Entropy of a five-state model with exclusions on the square lattice

Each site of the infinite square lattice is in one of the states a, b, c, d, e. Nearest neighbours must form one of the pairs aa, ab, ac, ad, ae, bc, bd, in either order. All allowed configurations have weight 1. Bound κ = lim Z^(1/N), where Z sums these weights on a rectangle of N sites with free boundaries. The entropy per site is ln κ.

Bounds are rounded outwards (lower ones down, upper ones up), and the gaps between them come from the printed numbers.

Let λₙ and μₙ be the growth factors of Z per row on an open strip and on a cylinder, with rows of n sites. Building Z column by column instead uses a matrix S that is symmetric, because the weights are mirror symmetric. Rayleigh's principle for S, with half of a strip as trial vector, gives κ^(n−m) ≥ λₙ/λₘ for odd m < n, and tr Sⁿ gives κⁿ ≤ μₙ for even n (Calkin–Wilf).

Each growth factor is the top eigenvalue of a transfer matrix T. Rows equivalent under spatial symmetry or exchanging c with d form one class, as do those joined by a slash, which continue alike. Entry (i, j) sums the weights of all rows of class j that can follow one of class i. Rows that are forbidden, or that nothing can follow, are left out.

Strip of 1, on a, b, c, e: T = [1 1 2 1; 1 0 2 0; 1 1 0 0; 1 0 0 0] has the characteristic factor x³ − 2x² − 4x + 2, so λ₁ ≈ 3.0861.
Strip of 2, on aa, ab, ac, ae, bc: T = [1 2 4 2 4; 1 1 4 1 2; 1 2 2 1 2; 1 1 2 1 0; 1 1 2 0 2] has the characteristic factor x³ − 7x² − 8x + 2, so λ₂ ≈ 7.9720. Closing it changes nothing, so μ₂ = λ₂.
Strip of 3, on aaa, aab, aac, aae, aba, abc, aca, acb, aea, bab, bac, bae, bcb, cac/cad, cae, cbc/cbd, eae: T = [1 2 4 2 1 4 2 4 1 1 4 2 2 4 4 4 1; 1 1 4 1 1 4 2 2 1 0 2 0 0 4 2 4 0; 1 2 2 1 1 2 2 4 1 1 2 1 2 0 0 0 0; 1 1 2 1 1 2 2 2 1 0 0 0 0 0 0 0 0; 1 2 4 2 0 0 2 4 0 1 4 2 2 4 4 0 1; 1 2 2 1 0 0 2 4 0 1 2 1 2 0 0 0 0; 1 2 4 2 1 4 0 0 0 1 4 2 0 4 4 4 1; 1 1 4 1 1 4 0 0 0 0 2 0 0 4 2 4 0; 1 2 4 2 0 0 0 0 0 1 4 2 0 4 4 0 1; 1 0 4 0 1 4 2 0 1 0 0 0 0 4 0 4 0; 1 1 2 0 1 2 2 2 1 0 2 0 0 0 0 0 0; 1 0 2 0 1 2 2 0 1 0 0 0 0 0 0 0 0; 1 0 4 0 1 4 0 0 0 0 0 0 0 4 0 4 0; 1 2 0 0 1 0 2 4 1 1 0 0 2 0 0 0 0; 1 1 0 0 1 0 2 2 1 0 0 0 0 0 0 0 0; 1 2 0 0 0 0 2 4 0 1 0 0 2 0 0 0 0; 1 0 0 0 1 0 2 0 1 0 0 0 0 0 0 0 0] maps (55, 40, 33, 22, 42, 27, 41, 31, 30, 30, 23, 16, 25, 24, 15, 20, 10) to (1147, 825, 697, 453, 887, 571, 861, 651, 631, 625, 477, 329, 513, 493, 311, 421, 209), so 513/25 ≤ λ₃ ≤ 571/27. Numerically, λ₃ ≈ 20.896.
Cylinder of 3, on aaa, aab, aac, aae, abc: T = [1 3 6 3 12; 1 2 6 2 8; 1 3 4 2 8; 1 2 4 2 4; 1 2 4 1 6] maps (26, 20, 19, 14, 15) to (422, 328, 310, 230, 246), so 422/26 ≤ μ₃ ≤ 230/14. Numerically, μ₃ ≈ 16.362.
Cylinder of 4, on aaaa, aaab, aaac, aaae, aabc, abab, abac, abae, abcb, acac/acad, acae, acbc/acbd, aeae, bcbc/bcbd: T = [1 4 8 4 16 2 8 4 8 8 8 16 2 8; 1 3 8 3 12 1 6 2 4 8 6 12 1 4; 1 4 6 3 12 2 6 3 6 4 4 8 1 4; 1 3 6 3 8 1 4 2 2 4 4 4 1 0; 1 3 6 2 10 1 4 1 4 4 2 8 0 4; 1 2 8 2 8 1 4 2 4 8 4 8 1 4; 1 3 6 2 8 1 6 2 2 4 4 4 1 0; 1 2 6 2 4 1 4 2 2 4 4 0 1 0; 1 2 6 1 8 1 2 1 4 4 0 8 0 4; 1 4 4 2 8 2 4 2 4 4 4 8 1 4; 1 3 4 2 4 1 4 2 0 4 4 4 1 0; 1 3 4 1 8 1 2 0 4 4 2 8 0 4; 1 2 4 2 0 1 4 2 0 4 4 0 1 0; 1 2 4 0 8 1 0 0 4 4 0 8 0 4] maps (54, 41, 37, 26, 30, 33, 26, 20, 25, 30, 20, 25, 15, 22) to (2658, 2003, 1813, 1259, 1456, 1624, 1285, 972, 1237, 1471, 989, 1224, 728, 1065), so 1065/22 ≤ μ₄ ≤ 1237/25. Numerically, μ₄ ≈ 48.933.

Each eigenvalue lies between a Rayleigh quotient and the largest ratio (Tv)ᵢ/vᵢ of a positive vector (Collatz–Wielandt), and what follows uses those enclosures unrounded, or the exact values. The table takes the best m, and gives the least gap so far in ln κ over the entropy, Δ ≈ 0.963 per site. The time at n = 5 includes finding μ₅.
n | m | κ ≥ | κ ≤ | gap/Δ | time
2 | 1 | 2.5831 | 2.8235 | 9.2% | <0.01 s
3 | 1 | 2.6021 | – | 8.5% | <0.01 s
4 | 3 | 2.6180 | 2.6449 | 1.1% | 0.02 s
5 | 3 | 2.6182 | – | 1.1% | 0.08 s
6 | 5 | 2.6183 | 2.6252 | 0.27% | 0.6 s
7 | 5 | 2.6183 | – | 0.27% | 0.5 s
8 | 7 | 2.6183 | 2.6207 | 0.095% | 16 s

Parity matters here: λ₃/λ₂ = 2.62122 exceeds κ and μ₃^(1/3) = 2.539 is below κ.

Altogether 0.96252 ≤ ln κ ≤ 0.96345. With activities exp(∓0.1) for state a, μ₈ gives κ ≤ 2.4897 and κ ≤ 2.7647. By convexity, with κ ≥ 2.6183, its share ρ of the sites obeys 0.503 ≤ ρ ≤ 0.545.